Consistent marginals for the spin-1 XXZ comb with single-ion anisotropy and rhombic anisotropy

Each cell n ∈ ℤ has spins aₙ and bₙ of length 1 (ħ = 1), and

H = Σₙ [aˣₙaˣₙ₊₁ + aʸₙaʸₙ₊₁ + 0.5 aᶻₙaᶻₙ₊₁ + 1.5 (aˣₙbˣₙ + aʸₙbʸₙ) + 0.75 aᶻₙbᶻₙ + 0.25 [(aᶻₙ)² + (bᶻₙ)²] − 0.5 [(aˣₙ)² − (aʸₙ)² + (bˣₙ)² − (bʸₙ)²]].

Bound the ground-state energy per cell, e, by requiring a cluster's density matrix to look translation invariant.

Gaps and percentages come from the printed, rounded numbers, unless stated otherwise.

On the consecutive sites a₁, b₁, a₂, b₂, a₃ (written a₁…a₃), sharing each term equally among its copies gives

K = (1/2) (aˣ₁aˣ₂ + aʸ₁aʸ₂ + aˣ₂aˣ₃ + aʸ₂aʸ₃) + (1/4) (aᶻ₁aᶻ₂ + aᶻ₂aᶻ₃) + (3/4) (aˣ₁bˣ₁ + aʸ₁bʸ₁ + aˣ₂bˣ₂ + aʸ₂bʸ₂) + (3/8) (aᶻ₁bᶻ₁ + aᶻ₂bᶻ₂) + (1/12) [(aᶻ₁)² + (aᶻ₂)² + (aᶻ₃)²] + (1/8) [(bᶻ₁)² + (bᶻ₂)²] − (1/6) [(aˣ₁)² − (aʸ₁)² + (aˣ₂)² − (aʸ₂)² + (aˣ₃)² − (aʸ₃)²] − (1/4) [(bˣ₁)² − (bʸ₁)² + (bˣ₂)² − (bʸ₂)²],

whose translates add up to H. The sectors of K begin at −3.174 for even parity of the number of steps down from all spins up and −3.17745 for odd. So e ≥ −3.1775 (bounds are verified and rounded outwards). Averaged over translations, the true state has the same reduced density matrix (marginal) on a₁b₁a₂ and a₂b₂a₃, and minimizing ⟨K⟩ under that condition raises the bound to −3.0946. To see what matters, each row below requires one more operator to have the same mean on all its copies in the cluster. Each was picked for its gain and simplicity, from up to 13 tried at that step.

operator | copies' means in the previous optimal density matrix | e ≥ | part of the full gain so far | lost if only this row is dropped (from unrounded values)
(bˣₙ)²(aˣₙ₊₁)² | 0.81, 0.90 | −3.1354 | 51% | 21%
aˣₙaˣₙ₊₁ + aʸₙaʸₙ₊₁ | −0.93, −1.09 | −3.1223 | 67% | 0.2%
(aˣₙ)²(bˣₙ)² | 0.922, 0.891 | −3.1171 | 73% | 19%
aᶻₙbᶻₙ | −0.278, −0.233 | −3.1097 | 82% | 6%
aˣₙbˣₙ + aʸₙbʸₙ | −1.199, −1.152 | −3.1065 | 86% | 3%
bˣₙaˣₙ₊₁ | 0.814, 0.844 | −3.1014 | 92% | 7%
aᶻₙaᶻₙ₊₁ | −0.096, −0.115 | −3.1007 | 93% | 0.8%

The multipliers of these conditions add terms that cancel between translates. Rounded, they give the certificate

K′ = 0.48 (aˣ₁aˣ₂ + aʸ₁aʸ₂) + 0.52 (aˣ₂aˣ₃ + aʸ₂aʸ₃) + 0.31 aᶻ₁aᶻ₂ + 0.19 aᶻ₂aᶻ₃ + 0.58 (aˣ₁bˣ₁ + aʸ₁bʸ₁) + 0.92 (aˣ₂bˣ₂ + aʸ₂bʸ₂) + 0.17 aᶻ₁bᶻ₁ + 0.58 aᶻ₂bᶻ₂ + 0.08 (aᶻ₁)² + 0.09 (aᶻ₂)² + 0.08 (aᶻ₃)² + 0.125 (bᶻ₁)² + 0.125 (bᶻ₂)² − 0.17 [(aˣ₁)² − (aʸ₁)²] − 0.16 [(aˣ₂)² − (aʸ₂)²] − 0.17 [(aˣ₃)² − (aʸ₃)²] − 0.25 [(bˣ₁)² − (bʸ₁)²] − 0.25 [(bˣ₂)² − (bʸ₂)²] − 0.39 (bˣ₁)²(aˣ₂)² + 0.39 (bˣ₂)²(aˣ₃)² + 0.8 (aˣ₁)²(bˣ₁)² − 0.8 (aˣ₂)²(bˣ₂)² − 0.37 bˣ₁aˣ₂ + 0.37 bˣ₂aˣ₃.

The sectors of K′ begin at −3.1019 for even parity and −3.100 for odd. So e ≥ −3.1019. The last row's −3.1007 uses the multipliers before rounding, and the full −3.0946 uses all the conditions, in separate certificates.

Matrix-product states of bond dimension χ give e ≤ −3.055 (χ = 2), −3.079 (χ = 4) and −3.080 (χ = 8 to 32). The best product state found has −2.757, so the correlation energy is about 0.323. The table's three lower bounds impose no condition, equal means for the terms of H, and equal marginals. The gap from the third to −3.080 is given relative to the correlation energy.

best cluster tried of each length | states | no condition | terms of H | marginals | gap | time
a₁b₁a₂ | 27 | −3.309 | −3.243 | −3.243 | 50% | 0.03 s
a₁…b₂ | 81 | −3.220 | −3.220 | −3.220 | 43% | 0.05 s
a₁…a₃ | 243 | −3.1775 | −3.1092 | −3.0946 | 4.5% | 0.4 s

Hence −3.0946 ≤ e ≤ −3.080. The lower bound comes from the marginals on a₁…a₃, by a separate certificate that is not printed. On a₁…a₃, operators outside H close 50% of the gap left at −3.1092.

uncertified mean (a selection) | optimum on 5 spins | trial state
aˣₙaˣₙ₊₁ + aʸₙaʸₙ₊₁ | −0.981 | −0.973
aᶻₙaᶻₙ₊₁ | −0.098 | −0.099
aˣₙbˣₙ + aʸₙbʸₙ | −1.171 | −1.160
aᶻₙbᶻₙ | −0.244 | −0.231
(aᶻₙ)² | 0.532 | 0.533
(bᶻₙ)² | 0.533 | 0.536
(aˣₙ)² − (aʸₙ)² | 0.370 | 0.392
(bˣₙ)² − (bʸₙ)² | 0.413 | 0.432

The optimum has entropy 1.28 bits on a₁…a₃ but 1.52 on a₁b₁a₂, a drop that no translation-invariant state can have.

With coefficient g on O = (aˣₙ)² − (aʸₙ)² + (bˣₙ)² − (bʸₙ)², equal marginals within a₁…a₃ and freshly optimized trial states with χ ≤ 16 give:

g | e ≥ | e ≤ | product state | gap | ⟨O⟩ at the optimum | in the trial state
−0.25 | −2.929 | −2.894 | −2.500 | 8.9% | 0.515 | 0.653
−0.5 | −3.0946 | −3.080 | −2.757 | 4.5% | 0.783 | 0.824
−0.75 | −3.3104 | −3.3021 | −3.0297 | 3.0% | 0.933 | 0.946
−1 | −3.5578 | −3.5514 | −3.3165 | 2.7% | 1.043 | 1.045
−1.5 | −4.1260 | −4.1169 | −3.9325 | 4.9% | 1.226 | 1.211